Nine strictly correlated electrons in a dome-shaped cloud

In continuous three-dimensional space, nine electrons have a density ρ ∝ (1 − r²/4)² for r < 2. Pairs at distance d repel with w = exp(−d/5)/d. V is the least mean repulsion of any plan, a joint distribution of the 9 positions with density ρ.

Bounds on V are rounded outwards (lower ones down, upper ones up), and percentages come from the printed numbers unless stated otherwise.

A first bound uses only ∫r²ρ = 9·(4/3) = 12. As Σ_{i<j} d² = 9Σ|r_i|² − |Σr_i|², the mean d² of the 36 pairs is at most (1/4)·12 = 3, and since w is falling and convex in d², V is at least 36 times w at that d²: V ≥ 14.6.

Upper bounds. The mean number N(r) within r is 1, 2, … at r = 0.611, 0.790, 0.929, 1.05, 1.17, 1.28, 1.41, 1.56. Cut ρ into 1800 thin shells of equal weight, deal them into 200 equally likely configurations, optimize each one's angles and rotate it at random. Placing electrons at N(r) = t, 1 + t, 2 + t, … for 0 < t < 1 gives V ≤ 17.337, the zigzag t, 2 − t, 2 + t, 4 − t, 4 + t, … gives 17.284, and annealing the deal gives 17.271 (8 s).

Lower bounds. Suppose w ≥ g = u(r) + u(r′) + Σ_{l≤L} K_l(r, r′) P_l(cos θ) at all radii and mutual angles θ, where each kernel K_l is positive semidefinite. Summed over all pairs and self-pairs, its term is a sum of squared multipole moments, which average at least those of ρ (zero for l > 0). So V ≥ 8∫ρu + ½∬ρρK₀ − ½Σ∫ρK_l(r, r). A semidefinite program finds g in 18 radial splines, and interval arithmetic checks it everywhere, lowering it slightly where needed. Gaps to the best plan are relative to its repulsion:
L | unknowns | V ≥ | gap | time | g at r = r′ = 1.1
0 | 171 | 11.576 | 33% | 4 s | 0.293
1 | 342 | 16.295 | 5.7% | 8 s | 0.467 + 0.254 cos θ
2 | 513 | 17.079 | 1.1% | 8 s | 0.522 + 0.336 cos θ + 0.106 P₂
3 | 684 | 17.238 | 0.19% | 9 s | 0.554 + 0.393 cos θ + 0.172 P₂ + 0.046 P₃
4 | 855 | no gain | 0.19% | 9 s | 0.554 + 0.394 cos θ + 0.173 P₂ + 0.046 P₃
Terms of g under 0.0005 in size are left out.

So 17.238 ≤ V ≤ 17.271. What follows is uncertified. In the best plan, multipole fluctuations account for 4% of the unrounded gap (l = 1), 20% (l = 2) and 5% (l = 3). The rest is any other l, w − g on the plan's pairs, and discretization.

The bound's derivative approximates the Kantorovich potential v = δV/δρ; a trap −v would balance the repulsion. The last three columns are averages over the best plan, for an electron at r and for the count within r:
r | N(r) | ρ | v − v(1.8) | outward force | distance to nearest neighbour | count's variance
0.35 | 0.20 | 1.1 | 3.20 | 1.4 | 1.1 | 0.16
0.51 | 0.60 | 1.0 | 2.94 | 2.0 | 1.1 | 0.24
0.7 | 1.45 | 0.90 | 2.52 | 2.4 | 1.1 | 0.25
0.84 | 2.34 | 0.80 | 2.18 | 2.6 | 1.1 | 0.65
0.95 | 3.17 | 0.70 | 1.90 | 2.6 | 1.1 | 0.54
1.1 | 4.43 | 0.57 | 1.51 | 2.5 | 1.2 | 0.58
1.2 | 5.30 | 0.48 | 1.26 | 2.5 | 1.2 | 0.33
1.3 | 6.16 | 0.39 | 1.02 | 2.4 | 1.2 | 0.50
1.4 | 6.95 | 0.31 | 0.789 | 2.2 | 1.3 | 0.71
1.5 | 7.65 | 0.22 | 0.571 | 2.1 | 1.2 | 0.80
1.6 | 8.22 | 0.15 | 0.367 | 2.0 | 1.3 | 0.61
1.8 | 8.87 | 0.042 | 0 | 1.7 | 1.4 | 0.11

How closely the rounded series for g follow w at r = r′ = 1.1:
θ | w | L = 1 | L = 2 | L = 3
15° | 3.288 | 0.712 | 0.942 | 1.125
30° | 1.567 | 0.687 | 0.879 | 1.017
45° | 1.004 | 0.647 | 0.786 | 0.867
60° | 0.730 | 0.594 | 0.677 | 0.709
75° | 0.571 | 0.533 | 0.567 | 0.571
90° | 0.471 | 0.467 | 0.469 | 0.468
105° | 0.404 | 0.401 | 0.393 | 0.399
120° | 0.359 | 0.340 | 0.341 | 0.356
150° | 0.308 | 0.247 | 0.297 | 0.306
180° | 0.293 | 0.213 | 0.292 | 0.287

Each program's dual is a relaxed pair distribution. In any plan 9 + 2⟨Σ_{i<j} P_l(cos θ)⟩ is a mean square, but these distributions need to keep it nonnegative only for l ≤ L:
l | L = 1 | L = 2 | L = 3 | plan
1 | 0.2 | 0.2 | 0.2 | 0.2
2 | −23 | 0.5 | 0.8 | 0.6
3 | 21 | −16 | 0.4 | 0.3
4 | 28 | 39 | 10 | 11
5 | −3 | 1.7 | 21 | 17
6 | −2.0 | 17 | 10 | 8

Some of the plan's configurations, as radii and angles from the outermost, with their repulsion before rounding:
1.4 at 0°, 1.4 at 79°, 1.2 at 79°, 1.2 at 140°, 1.1 at 72°, 1.1 at 117°, 0.93 at 79°, 0.92 at 145°, 0.28 at 42°: repulsion 17.7
1.5 at 0°, 1.5 at 89°, 1.4 at 135°, 1.3 at 80°, 1.1 at 120°, 1.0 at 72°, 0.81 at 78°, 0.80 at 150°, 0.40 at 45°: repulsion 17.4
1.8 at 0°, 1.5 at 136°, 1.4 at 120°, 1.2 at 98°, 1.2 at 97°, 0.90 at 70°, 0.89 at 69°, 0.67 at 45°, 0.48 at 178°: repulsion 17.0
1.6 at 0°, 1.5 at 100°, 1.5 at 131°, 1.2 at 82°, 1.1 at 120°, 0.97 at 71°, 0.76 at 72°, 0.70 at 156°, 0.54 at 49°: repulsion 17.2
1.7 at 0°, 1.7 at 131°, 1.3 at 114°, 1.3 at 106°, 1.1 at 90°, 0.94 at 77°, 0.78 at 66°, 0.63 at 47°, 0.59 at 177°: repulsion 17.0